Cutting planes from counting electrons and coupling spins: 9 electrons in 7 orbitals of SiCl at 3.95 Å

SiCl, with its nuclei 3.95 Å apart along z. We keep 9 electrons in 7 atom-centred combinations of ROHF/cc-pVDZ orbitals of the doublet, and freeze the other 22. They are 1 = s(Si), 2 = p(Si→Cl), 3 = p(Cl→Si), 4 = px(Cl), 5 = py(Cl), 6 = px(Si), 7 = py(Si).

H = Σ h_pq E_pq + ½ Σ (pq|rs)(E_pq E_rs − δ_qr E_ps), where E_pq = a_p†a_q + b_p†b_q, and a and b annihilate up and down electrons. Our bounds are for this finite model, defined by these rounded integrals, with h_pq = h_qp, (pq|rs) = (qp|rs) = (rs|pq) and all others zero. All energies are in millihartree.
h11 = −2279, h22 = −1993, h33 = −2930, h44 = −2898, h55 = −2898, h66 = −1929, h77 = −1922, h12 = −136, h13 = 6, h23 = 2, h46 = −1, h57 = 4
(11|11) = 428, (11|22) = 376, (11|33) = 141, (11|44) = 129, (11|55) = 129, (11|66) = 386, (11|77) = 380, (22|22) = 371, (22|33) = 158, (22|44) = 143, (22|55) = 143, (22|66) = 334, (22|77) = 330, (33|33) = 508, (33|44) = 452, (33|55) = 452, (33|66) = 138, (33|77) = 139, (44|44) = 513, (44|55) = 456, (44|66) = 128, (44|77) = 128, (55|55) = 513, (55|66) = 128, (55|77) = 129, (66|66) = 383, (66|77) = 336, (77|77) = 374
(12|12) = 79, (16|16) = 85, (17|17) = 82, (23|23) = 2, (26|26) = 21, (27|27) = 21, (34|34) = 29, (35|35) = 29, (45|45) = 28, (67|67) = 21
(11|12) = −6, (11|13) = −1, (11|23) = −8, (11|46) = −2, (11|57) = −2, (22|12) = 12, (22|23) = −4, (22|46) = −1, (22|57) = −1, (33|12) = 26, (33|13) = −2, (33|23) = −1, (33|57) = −1, (44|12) = 21, (44|13) = −2, (44|23) = −2, (44|57) = −1, (55|12) = 21, (55|13) = −2, (55|23) = −2, (55|57) = −1, (66|12) = 1, (66|13) = −2, (66|23) = −5, (66|46) = −1, (66|57) = −1, (77|12) = 3, (77|13) = −2, (77|23) = −5, (77|46) = −1, (77|57) = −1
(12|13) = −4, (12|23) = 4, (12|46) = 1, (12|57) = 1, (14|16) = −1, (15|17) = −1, (16|24) = 1, (16|26) = 2, (16|34) = 1, (16|36) = −1, (17|25) = 1, (17|27) = 4, (17|35) = 1, (17|37) = −1, (26|34) = 1, (26|36) = −1, (27|35) = 1, (27|37) = −1

How far can a lower bound on the energy E of the lowest doublet be raised by linear inequalities that can be derived by hand, with no new matrix conditions? The variational 2-RDM (two-electron reduced density matrix) lower bound, or bootstrap, is a semidefinite program. Its unknowns are the one- and two-body moments (expectation values), and it minimizes ⟨H⟩ under conditions that the true state meets. The moments that it finds, the minimizer, need not be those of any state. They can be taken real, and averaged over spin rotations and the changes of orbitals' signs that leave H unchanged. For an open shell, averaging over rotations makes the program smaller but the bound weaker. We start with the sum rules ⟨N⟩ = 9, ⟨E_pq N⟩ = 9⟨E_pq⟩ and ⟨S²⟩ = ¾, and with ⟨O†O⟩ ≥ 0 for every O that removes two electrons (the P condition), adds two (Q) or moves one (G). At each step we try several further conditions, and keep the cheapest that gains at least nine tenths as much as the best.

For orbital 1, say, n1 = E11, m1 = 2 − n1, q1 = n1 − 1, S1 is its spin, and z1 and s1 project on zero and single occupation. A configuration lists the number of electrons in each orbital. The upper bound comes from a truncated configuration-interaction (CI) trial state, here CI in the configurations 2112201, 2022201, 2021211, 0112221, 0022221 and 0222201, at −13698.878. Its main configurations, with their weights rounded down, are 2112201 61.1%, 2022201 34.9%, 2021211 1.6%, 0112221 1.2%, 0022221 0.59%, 0222201 0.47%. We build several such states with the help of full CI, which is affordable here, and pick one with a small error. Full CI also guides the search, by showing how much is left to gain. Numbers are computed in floating point unless they are called proved. Proved bounds are rounded outwards. Unproved energies and gains can be off by 1 in their last digit, as we round them so that they add up. Working uses the printed numbers, an expectation value given without working uses the unrounded moments, and a 0 may be a small number rounded.

Step 1. P, Q and G give −13713.053, which leaves a gap of 14.175. We show a few of the moments, rounded, in units of 10⁻⁴. We mostly pick ones that differ a lot from the trial state's, or that a test below depends on.
moment | meaning | trial state | minimizer
n6 | electrons in px(Si) | 525 | 4254
s7 | py(Si) singly occupied | 10000 | 7331
z1 | s(Si) empty | 227 | 559
S1·S3 | spin correlation of s(Si) and p(Cl→Si) | 0 | −146
S1·S6 | spin correlation of s(Si) and px(Si) | 0 | 174
S1·S7 | spin correlation of s(Si) and py(Si) | 0 | 246
E71² | a pair from s(Si) to py(Si) | 0 | −1149
Against the trial state, the minimizer changes the terms of H that move no electrons by +7.85. Among the others, it saves most on moving a pair from s(Si) to py(Si) (−9.42), then a pair from s(Si) to p(Si→Cl) (−7.20).

To find the numbered tests, we scan thousands of simple inequalities at the minimizer, and pick a few that it breaks, favouring short ones with a large estimated gain.

(1) The spin of s(Si) can't pair fully with p(Cl→Si) and px(Cl) at once. They have spin j ≤ 1, and its product with a spin ½ is at least −(j + 1)/2. So S1·(S3 + S4) ≥ −s1.
⟨s1 + S1·S3 + S1·S4⟩ = 47 + (−146) + (−18) = −117, which is impossible. The trial state gives 0.

(2) While s(Si) holds one electron, the other orbitals have spin 0 or 1, to make ½ in all. Then S1·S = ½(S² + S1² − (S − S1)²) is ¾ or −¼. So S1·S ≤ ¾ s1.
⟨S1·S⟩ = ⟨¾ s1 + S1·S2 + S1·S3 + S1·S4 + S1·S5 + S1·S6 + S1·S7⟩ = ¾(47) + 125 + (−146) + (−18) + (−7) + 174 + 246 ≈ 409
⟨¾ s1 − S1·S⟩ = ¾(47) − 409 ≈ −374, which is impossible. The trial state gives 0.

(3) An odd number of electrons in py(Si) leaves a net spin. With Y = q7 and T = 2 S1 − S7, Y + 2Tz is odd, so its square is at least 1, and averaging over rotations gives 3Y² + 4T² ≥ 3.
⟨Y²⟩ = ⟨1 − s7⟩ = 10000 − 7331 = 2669
⟨T²⟩ = ⟨3 s1 + ¾ s7 − 4 S1·S7⟩ = 3(47) + ¾(7331) − 4(246) ≈ 4655
⟨3Y² + 4T² − 3⟩ = 3(2669) + 4(4655) − 30000 = −3373, which is impossible. The trial state gives 0.

A condition's cost is its number of Lagrange multipliers: one for an equation or inequality, and r(r + 1)/2 for each spin block with r rows, which makes 3724 for P, Q and G. Its gain is the rise in the bound when we add it and solve again.
condition | cost | gain
(1) alone | 1 | 0.403
(2) alone | 1 | 2.345
(3) alone | 1 | 1.380
(2) for every choice of orbitals | 7 | 2.345
(3) for every choice of orbitals | 42 | 2.621
(1) for every choice of orbitals | 105 | 0.598
We keep (3) for every choice of orbitals, and the gap falls to 11.554.

Step 2.
moment | meaning | trial state | minimizer
n6 | electrons in px(Si) | 525 | 4056
z1 | s(Si) empty | 227 | 426
S1·S7 | spin correlation of s(Si) and py(Si) | 0 | 137
S3·S6 | spin correlation of p(Cl→Si) and px(Si) | 0 | −876
E71² | a pair from s(Si) to py(Si) | 0 | −962

(4) The spin of py(Si) can couple to s(Si) only while that holds one electron, and S1·S7 is −¾ in a singlet and ¼ in a triplet. So S1·S7 ≤ ¼ s1.
⟨¼ s1 − S1·S7⟩ = ¼(183) − 137 ≈ −91, which is impossible. The trial state gives 0.

(5) W = S1·S3 − 3 S1·S6 vanishes unless s(Si) has an unpaired electron. If only orbital 3 has one too, W ≥ −¾, and if only 6 has, W ≥ −¾. If both have, W is −½ in the quartet and ½ ± ½√13 in the doublets. So, rounding down, W ≥ −(11/8) s1.
⟨(11/8) s1 + S1·S3 − 3 S1·S6⟩ = (11/8)(183) + (−180) − 3(137) ≈ −339, which is impossible. The trial state gives 0.

(6) Let T = S3 + S4 + S5, the spin of p(Cl→Si), px(Cl) and py(Cl), and R = S − T. They must couple to spin ½, so T·S = ½(S² + T² − R²) is 0 if T² = 0, and otherwise has these ranges: T² = ¾, −¼ to ¾; T² = 2, −½ to 1; T² = 15/4, −¾ to 5/4. So T² + 3 T·S ≥ 0.
⟨T²⟩ = ⟨¾ s3 + ¾ s4 + ¾ s5 + 2 S3·S4 + 2 S3·S5 + 2 S4·S5⟩ = ¾(5969) + ¾(612) + ¾(274) + 2(0) + 2(0) + 2(0) ≈ 5141
⟨T·R⟩ = ⟨S1·S3 + S2·S3 + S3·S6 + S3·S7 + S1·S4 + S2·S4 + S4·S6 + S4·S7 + S1·S5 + S2·S5 + S5·S6 + S5·S7⟩ = −180 + (−4150) + (−876) + (−1732) + (−54) + (−31) + (−271) + (−287) + (−68) + (−48) + (−75) + (−67) = −7839
With T·S = T² + T·R, ⟨T² + 3 T·S⟩ = ⟨4 T² + 3 T·R⟩ = 4(5141) + 3(−7839) = −2953, which is impossible. The trial state gives 717. Mixing in 2953/3670 ≈ 80% of the trial state would repair it, so alone it can close at most that much of the gap.

A triangle inequality says that the probabilities of an occupation pattern on three spin orbitals and of its opposite have a nonnegative sum.
condition | cost | gain
(4) alone | 1 | 0.885
(5) alone | 1 | 0.623
(6) alone | 1 | 1.665
(2) alone | 1 | 0.170
(2) for every choice of orbitals | 7 | 0.170
(6) for every choice of orbitals | 35 | 1.721
(4) for every choice of orbitals | 42 | 1.497
(5) for every choice of orbitals | 210 | 1.271
all triangle inequalities | 728 | 0.307
The last addition has cut the gain of (2) from 2.345 to 0.170. We keep (6) alone, and the gap falls to 9.889.

Step 3.
moment | meaning | trial state | minimizer
n6 | electrons in px(Si) | 525 | 2468
s7 | py(Si) singly occupied | 10000 | 8841
z1 | s(Si) empty | 227 | 329
S1·S7 | spin correlation of s(Si) and py(Si) | 0 | 48
E21 | an electron from s(Si) to p(Si→Cl) | 0 | 542

(7) W = S1·S3 − 3 S1·S7 vanishes unless s(Si) has an unpaired electron. If only orbital 3 has one too, W ≥ −¾, and if only 7 has, W ≥ −¾. If both have, W is −½ in the quartet and ½ ± ½√13 in the doublets. So, rounding down, W ≥ −(11/8) s1.
⟨(11/8) s1 + S1·S3 − 3 S1·S7⟩ = (11/8)(63) + (−82) − 3(48) ≈ −139, which is impossible. The trial state gives 0.

(8) An odd number of electrons in p(Cl→Si) leaves a net spin. With Y = q3 and T = 2 S1 + S3, Y + 2Tz is odd, so 3Y² + 4T² ≥ 3.
⟨Y²⟩ = ⟨1 − s3⟩ = 10000 − 5872 = 4128
⟨T²⟩ = ⟨3 s1 + ¾ s3 + 4 S1·S3⟩ = 3(63) + ¾(5872) + 4(−82) = 4265
⟨3Y² + 4T² − 3⟩ = 3(4128) + 4(4265) − 30000 = −556, which is impossible. The trial state gives 0.

(9) The spin of px(Si) can couple to s(Si) only while that holds one electron. So S1·S6 ≤ ¼ s1.
⟨¼ s1 − S1·S6⟩ = ¼(63) − 48 ≈ −32, which is impossible. The trial state gives 0.

condition | cost | gain
(7) alone | 1 | 0.312
(8) alone | 1 | 0.051
(9) alone | 1 | 0.280
(8) for every choice of orbitals | 42 | 0.051
(9) for every choice of orbitals | 42 | 0.555
(4) for every choice of orbitals | 42 | 0.555
(7) for every choice of orbitals | 210 | 0.471
(5) for every choice of orbitals | 210 | 0.471
We keep (9) for every choice of orbitals, and the gap falls to 9.334.

Step 4.
moment | meaning | trial state | minimizer
n6 | electrons in px(Si) | 525 | 2554
s3 | p(Cl→Si) singly occupied | 6238 | 5715
m1m4 | holes in s(Si) times holes in px(Cl) | 0 | 423
S2·S7 | spin correlation of p(Si→Cl) and py(Si) | 1329 | 916
E21² | a pair from s(Si) to p(Si→Cl) | −811 | −1282
Against the trial state, the minimizer changes the terms of H that move no electrons by +5.21. Among the others, it saves most on moving a pair from s(Si) to p(Si→Cl) (−3.72), then an electron from s(Si) to p(Si→Cl) (−3.48), then a pair from s(Si) to py(Si) (−2.99).

(10) An odd number of electrons in p(Si→Cl), p(Cl→Si) and py(Si) leaves a net spin. With Y = q2 + q3 − q7 and T = S2 + S3 + S7, Y + 2Tz is odd, so 3Y² + 4T² ≥ 3.
⟨Y²⟩ = ⟨3 − s2 − s3 − s7 + 2 q2q3 − 2 q2q7 − 2 q3q7⟩ = 30000 − 5680 − 5715 − 8844 + 2(−4124) − 2(397) − 2(−357) = 1433
⟨T²⟩ = ⟨¾ s2 + ¾ s3 + ¾ s7 + 2 S2·S3 + 2 S2·S7 + 2 S3·S7⟩ = ¾(5680) + ¾(5715) + ¾(8844) + 2(−4093) + 2(916) + 2(−1729) ≈ 5367
⟨3Y² + 4T² − 3⟩ = 3(1433) + 4(5367) − 30000 = −4233, which is impossible. The trial state gives 566.

(11) X = m1 − q2 − m4 − m5 takes integer values, so X² ≥ X.
⟨X⟩ = ⟨m1 − q2 − m4 − m5⟩ = 677 − (−4072) − 729 − 251 = 3769
⟨X²⟩ = ⟨1 + m1 + m4 + m5 + 2 z1 − s2 + 2 z4 + 2 z5 − 2 m1q2 − 2 m1m4 − 2 m1m5 + 2 q2m4 + 2 q2m5 + 2 m4m5⟩ = 10000 + 677 + 729 + 251 + 2(327) − 5680 + 2(0) + 2(0) − 2(274) − 2(423) − 2(154) + 2(−565) + 2(−172) + 2(0) = 3455
⟨½X(X − 1)⟩ = ½(3455) − ½(3769) = −157, which is impossible. The trial state gives 300. So alone it can close at most 157/457 ≈ 34% of the gap.

(12) While p(Cl→Si) holds one electron, the other orbitals have spin 0 or 1, to make ½ in all. Then S3·S = ½(S² + S3² − (S − S3)²) is ¾ or −¼. So S3·S ≥ −¼ s3.
⟨S3·S⟩ = ⟨¾ s3 + S1·S3 + S2·S3 + S3·S4 + S3·S5 + S3·S6 + S3·S7⟩ = ¾(5715) + (−19) + (−4093) + 0 + 0 + (−441) + (−1729) ≈ −1996
⟨¼ s3 + S3·S⟩ = ¼(5715) + (−1996) ≈ −567, which is impossible. The trial state gives 230. So alone it can close at most 567/797 ≈ 71% of the gap.

condition | cost | gain
(10) alone | 1 | 0.050
(11) alone | 1 | 0.067
(12) alone | 1 | 0.106
(12) for every choice of orbitals | 7 | 0.107
(4) for every choice of orbitals | 42 | 0.000
(10) for every choice of orbitals | 105 | 0.061
(7) for every choice of orbitals | 210 | 0.003
all triangle inequalities | 728 | 0.142
We keep all triangle inequalities, and the gap falls to 9.192.

In one more step we solve with 4 conditions, but the one that we would keep narrows the gap by under 1%. We stop without it.

Erdahl's T1 condition is ⟨O†O + OO†⟩ ≥ 0 for any sum O of products of three annihilators. The three-body terms cancel. T2 is like T1, but for products of a creator followed by two annihilators. T2′ extends T2 by letting each of its two squares add its own single annihilators, on any of the same orbitals, to O.
These four additions cost 813, and close 35% of the gap. Leaving out each addition in turn would lose 0.000, 0.367, 0.590 and 0.142. So (3) for every choice of orbitals could now be dropped. For comparison, P, Q and G would leave 10.176 with all of T1 at a cost of 6958, or 3.651 with all of T2′ at a cost of 74781. On top of all of T2′, our inequalities would still gain 0.037, so it doesn't imply them all.

For the member of the multiplet with Sz = S, which S₊ annihilates, instead of the average over rotations, P, Q and G alone would cost 10675 and leave an energy gap of 7.503.

For the conditions that we kept, the Lagrange multipliers write H as a constant plus terms with nonnegative expectation values (a sum-of-squares certificate, too long to print). Rounding them and the trial state, checking in exact arithmetic and rounding the result outwards proves −13708.071 ≤ E ≤ −13698.878.
Evaluating the certificate in the trial state shows where the remaining gap is, rounded so as to add up: 0.578 in P, 3.648 in Q, 4.260 in G, 0.576 in (6) and 0.130 in all triangle inequalities. The other conditions have under 0.001 each. Full CI gives −13701.530, so 2.652 of the gap is the trial state's own error.